Gap of a frustration-free condensate with 3 modes

N bosons with annihilators a, b, c have the Hamiltonian H/N, where H = 2B₁†B₁ + B₂†B₂ + 3B₃†B₃ + 3B₄†B₄ and
B₁ = a² − b²
B₂ = ab − ac
B₃ = ac − bc
B₄ = b² − c²
Bound the least nonzero level Δ as N → ∞.

All bounds are rounded outwards (lower ones down, upper ones up). The percentage width comes from the printed bounds.

H is a sum of positive terms hᵢⱼ, one for each pair of particles. On monomials in the creation operators it acts by differentiation, and is an integer matrix. Two particles: H = [[4,−4,0], [−4,10,−6], [0,−6,6]] on a²,b²,c²; H = [[1,−1,0], [−1,4,−3], [0,−3,3]] on ab,ac,bc. So a pair term has norm at most 15.292.

Upper bounds. A condensate φ on which every B vanishes has zero energy. Move one boson to an eigenvector of the weighted sum of ∇B∇Bᵀ/|φ|². That state is an eigenstate of H/N up to an error of order 1/√N, so each nonzero eigenvalue x is at least Δ. For example, by amplitudes a:b:c,
1:1:1 has [[11,−11,0], [−11,24,−13], [0,−13,13]]/3, x(3x² − 48x + 143) = 0, so Δ ≤ (24 − 7√3)/3 ≤ 3.95855.

Lower bounds. H² sums products of pair terms that coincide (≥ 0), share one particle (T) or are disjoint (R ≥ 0). If T + tR ≥ κH for n particles and some fixed t, averaging over the n-subsets of N particles gives T + tR(n − 3)/(N − 3) ≥ κH(N − 2)/(n − 2). For large N the left side is at most H², so Δ ≥ κ/(n − 2). For n = 3, κ is the least generalized eigenvalue away from the zero mode. On the class of connected states on which H acts:
a³,a²b,a²c,ab²,abc,ac²,b³,b²c,bc²,c³: H = [[12,0,0,−4,0,0,0,0,0,0], [0,6,−2,0,0,0,−12,0,0,0], [0,−2,12,0,−3,0,0,−4,0,0], [−12,0,0,12,−1,−6,0,0,0,0], [0,0,−6,−2,8,−2,0,−6,0,0], [0,0,0,−6,−1,14,0,0,−6,0], [0,−4,0,0,0,0,30,0,−6,0], [0,0,−4,0,−3,0,0,16,0,−18], [0,0,0,0,0,−6,−18,0,12,0], [0,0,0,0,0,0,0,−6,0,18]], T = [[96,0,0,−40,4,0,0,0,0,0], [0,52,−26,0,3,0,−264,8,48,0], [0,−26,98,6,−27,6,24,−38,0,0], [−120,0,6,74,−9,−58,0,0,36,0], [24,6,−54,−18,58,−22,0,−78,6,108], [0,0,6,−58,−11,146,108,6,−114,0], [0,−88,8,0,0,36,600,0,−156,0], [0,8,−38,0,−39,6,0,210,0,−324], [0,48,0,36,3,−114,−468,0,180,0], [0,0,0,0,18,0,0,−108,0,216]], κ = −1.763
That proves nothing.

Lower bounds on Δ as n grows. Knabe's version uses only the n-particle gap ε and the pair term's norm, and the other columns are κ/(n − 2):
n | largest matrix | gap ε of H ≥ | Knabe (ε − 15.292)/(n − 2) | t = 0 | t = 1 | t = 100 | seconds
3 | 10 | 2.296 | none | fails (≈ −1.8) | fails (≈ −1.8) | fails (≈ −1.8) | 0.01
4 | 15 | 4.739 | none | fails (≈ −0.42) | 1.17 | 3.77 | 0.02
5 | 21 | 8.008 | none | 0.897 | 2.04 | 3.947 | 0.02
7 | 36 | 17 | 0.3416 | 1.30 | 3.03 | 3.9532 | 0.03
10 | 66 | 35.17 | 2.48 | 1.43 | 3.79 | 3.9555 | 0.04
15 | 136 | 55 | 3.05 | 1.51 | 3.85 | 3.9568 | 0.08
25 | 351 | 94.6 | 3.44 | 1.57 | 3.903 | 3.95755 | 0.7

So 3.95755 ≤ Δ ≤ 3.95855, a width of 0.025% of the upper bound. A worst state (uncertified) at n = 25, t = 100 has mean composition 34:32:34%, against 33:33:33% (100% in all before rounding) for the best condensate above.